Ground-state bootstrap of a loop of three Josephson junctions

Superconducting islands 1 and 2 and the ground, 0, are joined by the junctions 1–0 (area 0.5), 1–2 (area 0.5, flux phase π) and 2–0 (area 0.5, two pairs at a time). A junction of the default area, 1, has capacitance C and Josephson energy 1, in units of e²/2C. H = 4nᵀc⁻¹n + V, where c is the capacitance matrix in units of C, nⱼ = −i ∂/∂φⱼ counts Cooper pairs, with no cut-off, and
  V = −0.5 cos φ₁ + 0.5 cos(φ₁ − φ₂) − 0.5 cos 2φ₂.
Bound the ground energy E₀ on both sides.

Bounds, including derived ones, are rounded outwards (lower ones down, upper ones up). Gaps and growth factors come from the printed numbers, and keep two significant digits.

Here c = [1, −0.5; −0.5, 1], so the charging energy is (16n₁² + 16n₁n₂ + 16n₂²)/3. The ground state is invariant under (φ₁, φ₂) → (−φ₁, −φ₂). For an angle θ, write i[H, θ] = 2κm with [θ, m] = i, and V′ = i[m, V]. The stationarity of m sin tθ is the recursion 2κt⟨m cos tθ m⟩ = ⟨V′ sin tθ⟩ − ½κt³⟨cos tθ⟩. For instance, at t = 1:
  θ = φ₁: κ = 16/3, m = n₁ + 0.5n₂, V′ = 0.5 sin φ₁ − 0.25 sin(φ₁ − φ₂) + 0.5 sin 2φ₂
    ⟨m cos θ m⟩ = (6 − 64⟨cos φ₁⟩ − 3⟨cos φ₂⟩ − 6⟨cos 2φ₁⟩ + 3⟨cos(2φ₁ − φ₂)⟩ − 6⟨cos(φ₁ + 2φ₂)⟩ + 6⟨cos(φ₁ − 2φ₂)⟩)/256
  θ = φ₁ − φ₂: κ = 16/3, m = 0.5n₁ − 0.5n₂, V′ = 0.25 sin φ₁ − 0.5 sin(φ₁ − φ₂) − 0.5 sin 2φ₂
    ⟨m cos θ m⟩ = (−6 + 3⟨cos φ₂⟩ + 6⟨cos(φ₁ + φ₂)⟩ − 64⟨cos(φ₁ − φ₂)⟩ − 3⟨cos(2φ₁ − φ₂)⟩ + 6⟨cos(2φ₁ − 2φ₂)⟩ − 6⟨cos(φ₁ − 3φ₂)⟩)/256
  θ = 2φ₂: κ = 64/3, m = 0.25n₁ + 0.5n₂, V′ = 0.125 sin φ₁ + 0.125 sin(φ₁ − φ₂) + 0.5 sin 2φ₂
    ⟨m cos θ m⟩ = (12 − 3⟨cos(φ₁ + φ₂)⟩ − 512⟨cos 2φ₂⟩ − 3⟨cos(φ₁ + 2φ₂)⟩ + 3⟨cos(φ₁ − 2φ₂)⟩ + 3⟨cos(φ₁ − 3φ₂)⟩ − 12⟨cos 4φ₂⟩)/2048

For a real periodic F, H is the local energy ε = (H exp F)/exp F plus a positive form in the operators ∂ⱼ − ∂ⱼF. Take
  F = 0.09 cos φ₁ − 0.09 cos(φ₁ − φ₂) + 0.02 cos 2φ₂
  ∂₁F = −0.09 sin φ₁ + 0.09 sin(φ₁ − φ₂)
  ∂₂F = −0.09 sin(φ₁ − φ₂) − 0.04 sin 2φ₂
  ε = (−178 − 75 cos φ₁ + 81 cos φ₂ + 81 cos 2φ₁ + 36 cos(φ₁ + φ₂) + 75 cos(φ₁ − φ₂) − 275 cos 2φ₂ − 81 cos(2φ₁ − φ₂) + 36 cos(φ₁ + 2φ₂) − 36 cos(φ₁ − 2φ₂) + 81 cos(2φ₁ − 2φ₂) − 36 cos(φ₁ − 3φ₂) + 16 cos 4φ₂)/3750
A sum of squares proves ε ≥ −0.21, so E₀ ≥ −0.21.

At level L, an operator O combines products of up to L of V's exponentials, and of up to L − 1 with one nⱼ. Every state has ⟨O†O⟩ ≥ 0, and the ground state is stationary and has ⟨O†[H, O]⟩ ≥ 0 too. The least and greatest ⟨H⟩ that they allow bound E₀, by exactly checked semidefinite duals. The gap is from the lower bound to the best trial energy, relative to the energy gained from V, −E₀ ≈ 0.0527.

L | operators | lower, from ⟨O†O⟩ alone | lower | upper | gap | seconds
1 | 9 | −0.1421 | −0.0680 | none | 0.29 | 0.08
2 | 39 | −0.05277 | −0.0526536 | 4.0321 | 2.5×10⁻⁵ | 0.6
3 | 103 | −0.052652327 | −0.0526522907 | 2.1215 | 1.9×10⁻⁹ | 15

Trial states give E₀ ≤ −0.0294 (a product state) and E₀ ≤ −0.0526522906 (all |nⱼ| ≤ 15). The bootstrap's upper bound can't pass about 1.4, the ground energy with n shifted by (1/3, 1/3), whose commutators are the same. With constraints left out at level 2:

restriction | lower | distance from the best trial energy grows by
only multiples of one term's angle | −0.05287 | ×170
⟨O†[H, O]⟩ ≥ 0 only at level 1, stationarity kept | −0.052735 | ×63
no product of two exponentials | −0.05316 | ×390
no new operator uses φ₁ | −0.05341 | ×580
no new operator uses φ₁ − φ₂ | −0.05341 | ×580

The constraints bound other means too. The last two columns are uncertified.

mean of | certified at level 2, with ⟨H⟩ ≤ the trial energy | an optimum of ⟨O†O⟩ ≥ 0 at level 1 | product state
cos φ₁ | [0.09336, 0.09346] | 0.22 | 0.094
cos(φ₁ − φ₂) | [−0.09346, −0.09336] | −0.22 | −0.00089
cos 2φ₂ | [0.02350, 0.02354] | 0.10 | 0.023
n₁² | [0.008701, 0.008713] | 0.018 | 0.0044
n₁n₂ | [−0.004358, −0.004349] | −0.0092 | 0 within 10⁻⁴
n₂² | [0.005487, 0.005499] | 0.015 | 0.0011

O = −sin φ₁ − sin(φ₁ − φ₂) has zero mean, ⟨O[H, O]⟩ ≤ 5.298 and ⟨O²⟩ ≥ 0.989, so E₁ − E₀ ≤ 5.357 (diagonalization gives 4.879). Second-order perturbation theory gives −0.0527344, which is provably too low.